A quantum Hall bilayer at total filling 2/5 of the n = 2 Landau level, with Yukawa repulsion

Spin-polarized electrons, half in each of two infinite planes, are confined to the n = 2 Landau level, at total filling ν = 2/5, with no tunnelling. Lengths are in magnetic lengths ℓ, and energies in e²/ℓ. The pair potential is v(r) = exp(−1.5r)/r, with transform v̂(k) = 2π/√(k² + 2.25). The level's form factor is F = 1 − x + (1/8)x², with x = k². Between the layers it is v_o = v(√(r² + d²)), for separations d = 0.5, 1.5 and 4. We bound ε, the least interaction energy per particle less the uniform mean field, in this projected model.

Bounds are rounded outwards: lower ones and their terms down, and upper ones (the trial states' energies) up. Gaps and percentages come from the printed numbers.

A particle has on average aₘ ≥ 0 partners of relative angular momentum m in its own layer, and bₘ ≥ 0 in the other. The guiding centres Rⱼ have three nonnegative structure factors s = ⟨|Σⱼσⱼ exp(ik·Rⱼ)|²⟩/N, averaged over angles. In s₊, σ = 1 and the mean density's peak is removed; in s₋, σ = ±1 by layer; and in sₓ, σ flips the layer. With [f] = ∫s f exp(−x/2) dx, x = k² and Laguerre's Lₘ(x),

aₘ = 2/5 − 2(−1)ᵐ + ([Lₘ]₊ + [Lₘ]₋)/2, bₘ = 2/5 + ([Lₘ]₊ − [Lₘ]₋)/2, [Lₘ]ₓ = (−1)ᵐ(2 − bₘ).

The last relation holds because swapping a pair's labels is, by the statistics, swapping its positions. Likewise aₘ = 0 for even m. With U_± = F²(v̂ ± v̂_o)/(8π), ε = ε₀ + ([U₊]₊ + [U₋]₋)/2, where ε₀ = −½∫(U₊ + U₋) exp(−x/2) dx = −0.17421, rounded down. Since s ≥ 0, any W ≤ U has [W] ≤ [U], and any Y ≥ 0 has [Y] ≥ 0. A certificate is a W whose moment the constraints bound from below. Interval arithmetic proves each inequality for all x > 0.

d = 0.5.
W₊ = 0.03455L₀ − 0.00005L₁ + 0.0209L₂ + 0.0039L₃ + 0.03L₄ + 0.0042L₅ = 0.0935 − 0.19445x + 0.2546x²/2 − 0.1659x³/6 + 0.051x⁴/24 − 0.0042x⁵/120 ≤ U₊
W₋ = 0.02625L₀ + 0.00005L₁ + 0.0158L₂ + 0.0034L₃ + 0.023L₄ + 0.0027L₅ = 0.0712 − 0.14735x + 0.191x²/2 − 0.1224x³/6 + 0.0365x⁴/24 − 0.0027x⁵/120 ≤ U₋
Y = 0.0001L₀ − 0.0001L₁ + 0.0001L₂ = 0.0001 − 0.0001x + 0.0001x²/2 ≥ 0

x | 0.5 | 1.2 | 1.5 | 2 | 4.9 | 7 | 10 | 12.8
U₊ | 0.06112 | 0.00008 | 0.00852 | 0.04113 | 0.09536 | 0.00157 | 1.027 | 5.553
W₊ | 0.02478 | 0.00001 | 0.00542 | 0.02548 | 0.07033 | −0.00002 | 0.9790 | 5.492
U₋ | 0.02398 | 0.00003 | 0.00383 | 0.01950 | 0.05569 | 0.00100 | 0.7229 | 4.157
W₋ | 0.01894 | −0.00025 | 0.00373 | 0.01891 | 0.05527 | −0.00459 | 0.7060 | 4.144
Y | 0.00006 | 0.00005 | 0.00006 | 0.00010 | 0.00081 | 0.00185 | 0.00410 | 0.00701

So [W₊]₊ + [W₋]₋ − [Y]ₓ = 0.272 − 0.187ν + 0.0084b₀ + 0.0052b₂ + 0.0073a₃ + 0.0005b₃ + 0.007b₄ + 0.0069a₅ + 0.0015b₅, and ε ≥ −0.17421 + 0.09860 = −0.07561.

d = 1.5.
W₊ = 0.034L₀ + 0.0195L₂ + 0.0065L₃ + 0.0285L₄ + 0.0045L₅ = 0.093 − 0.195x + 0.255x²/2 − 0.1655x³/6 + 0.051x⁴/24 − 0.0045x⁵/120 ≤ U₊
W₋ = W₊ ≤ U₋
Y = 0.001L₀ ≥ 0

x | 0.5 | 1.3 | 2.5 | 5.2 | 5.6 | 7 | 9.5 | 13.2
U₊ | 0.04608 | 0.00111 | 0.06151 | 0.06261 | 0.04188 | 0.00130 | 0.5675 | 5.853
W₊ | 0.02406 | 0.00030 | 0.05073 | 0.05930 | 0.03863 | −0.01372 | 0.5047 | 5.780
U₋ | 0.03901 | 0.00098 | 0.05700 | 0.06056 | 0.04064 | 0.00127 | 0.5609 | 5.821
Y | 0.00100 | 0.00100 | 0.00100 | 0.00100 | 0.00100 | 0.00100 | 0.00100 | 0.00100

So [W₊]₊ + [W₋]₋ − [Y]ₓ = 0.282 − 0.186ν + 0.001b₀ + 0.013a₃ + 0.009a₅, and ε ≥ −0.17421 + 0.10380 = −0.07041.

d = 4.
W₊ = 0.035L₀ − 0.00005L₁ + 0.0198L₂ + 0.00655L₃ + 0.02865L₄ + 0.00465L₅ = 0.0946 − 0.19705x + 0.25785x²/2 − 0.16765x³/6 + 0.0519x⁴/24 − 0.00465x⁵/120 ≤ U₊
W₋ = 0.0351L₀ + 0.00005L₁ + 0.0199L₂ + 0.00665L₃ + 0.02875L₄ + 0.00475L₅ = 0.0952 − 0.19855x + 0.25985x²/2 − 0.16915x³/6 + 0.0525x⁴/24 − 0.00475x⁵/120 ≤ U₋
Y = 0.0002L₀ − 0.0001L₁ + 0.0001L₂ − 0.0001L₃ + 0.0001L₄ − 0.0001L₅ = 0.0001 + 0.0003x − 0.0006x²/2 + 0.0007x³/6 − 0.0004x⁴/24 + 0.0001x⁵/120 ≥ 0

x | 0.5 | 1.3 | 2.5 | 5.3 | 5.4 | 7 | 9.4 | 13.4
U₊ | 0.04260 | 0.00105 | 0.05927 | 0.05660 | 0.05152 | 0.00128 | 0.5124 | 6.377
W₊ | 0.02495 | 0.00096 | 0.05186 | 0.05613 | 0.05104 | −0.01053 | 0.4661 | 6.355
U₋ | 0.04249 | 0.00104 | 0.05925 | 0.05660 | 0.05152 | 0.00128 | 0.5124 | 6.377
W₋ | 0.02502 | 0.00082 | 0.05195 | 0.05589 | 0.05076 | −0.01116 | 0.4673 | 6.359
Y | 0.00019 | 0.00019 | 0.00023 | 0.00097 | 0.00100 | 0.00151 | 0.00435 | 0.05363

So [W₊]₊ + [W₋]₋ − [Y]ₓ = 0.2878 − 0.1892ν + 0.0001b₀ + 0.0132a₃ + 0.0094a₅, and ε ≥ −0.17421 + 0.10606 = −0.06815.

Upper bounds come from Hartree–Fock states. In a coherent one every electron is in the layers' even superposition, and in a staggered one each layer has its own shifted copy of the pattern. Three crystals that converged poorly are left out.

State | d = 0.5 | d = 1.5 | d = 4
coherent uniform occupation | −0.0444 | −0.0361 | −0.0348
coherent stripes | −0.0583 (period 6.2) | −0.0457 (period 6.2) | −0.0433 (period 6.2)
coherent triangular crystal of 2-particle bubbles | −0.0567 | −0.0446 | −0.0422
coherent triangular crystal of 3-particle bubbles | −0.0586 | −0.0460 | −0.0435
coherent triangular crystal of 4-particle bubbles | −0.0554 | −0.0437 | −0.0416
staggered stripes | −0.0539 (period 11.4) | −0.0507 (period 5.8) | −0.0508 (period 5.8)
staggered triangular Wigner crystal | −0.0530 | −0.0533 | −0.0533
staggered square Wigner crystal | −0.0499 | −0.0518 | −0.0520
staggered square crystal of 2-particle bubbles | −0.0583 | −0.0529 | −0.0517

Optimized lower bounds follow, first from the pair constraints up to a given m, and last with one group of them left out.

Constraints | d = 0.5 | d = 1.5 | d = 4 | Time
s ≥ 0 alone | −0.1743 | −0.1743 | −0.1743 | –
m ≤ 1 | −0.1743 | −0.1743 | −0.1743 | 0.1 s
m ≤ 3 | −0.1743 | −0.1743 | −0.1743 | 0.1 s
m ≤ 5 | −0.0749 | −0.0672 | −0.0670 | 0.1 s
m ≤ 7 | −0.0737 | −0.0632 | −0.0627 | 0.2 s
m ≤ 11 | −0.0734 | −0.0631 | −0.0627 | 0.3 s
m ≤ 15 | −0.0733 | −0.0630 | −0.0625 | 0.5 s
m ≤ 19 | −0.0733 | −0.0630 | −0.0624 | 0.7 s
m ≤ 19 without the statistics' zeros | −0.0734 | −0.0631 | −0.0624 | –
m ≤ 18 without aₘ ≥ 0 | −0.0839 | −0.0814 | −0.0813 | –
m ≤ 19 without bₘ ≥ 0 | −0.0827 | −0.0634 | −0.0624 | –
m ≤ 19 without sₓ ≥ 0 | −0.0733 | −0.0630 | −0.0624 | –

With gaps relative to the best trial energy:
At d = 0.5, −0.0733 ≤ ε ≤ −0.0586 (25%).
At d = 1.5, −0.0630 ≤ ε ≤ −0.0533 (18%).
At d = 4, −0.0624 ≤ ε ≤ −0.0533 (17%).

The first amplitudes at the relaxations' optima are uncertified, and 0 means under 0.0005.

m | 0 | 1 | 2 | 3 | 4 | 5 | 6 | 7
pseudopotential Vₘ in a layer | 0.110 | 0.0249 | 0.0615 | 0.0296 | 0.0716 | 0.0195 | 0.00808 | 0.00385
d = 0.5, Vₘ across | 0.0471 | 0.0184 | 0.0243 | 0.0193 | 0.0225 | 0.0123 | 0.00621 | 0.00322
d = 0.5, aₘ | 0 | 0 | 0 | 0 | 0 | 0 | 0 | 2.38
d = 0.5, bₘ | 0 | 1.70 | 0 | 0 | 0 | 0 | 0 | 2.07
d = 1.5, Vₘ across | 0.00911 | 0.00538 | 0.00491 | 0.00433 | 0.00369 | 0.00271 | 0.00181 | 0.00116
d = 1.5, aₘ | 0 | 0.08 | 0 | 0 | 0 | 0 | 0 | 0
d = 1.5, bₘ | 0 | 1.45 | 0 | 0 | 0 | 0.39 | 1.98 | 0.005
d = 4, Vₘ across | 0.000171 | 0.000132 | 0.000109 | 0.0000899 | 0.0000736 | 0.0000590 | 0.0000464 | 0.0000358
d = 4, aₘ | 0 | 0.07 | 0 | 0 | 0 | 0 | 0 | 0
d = 4, bₘ | 0 | 1.23 | 0 | 0 | 0.63 | 1.09 | 0.46 | 0.43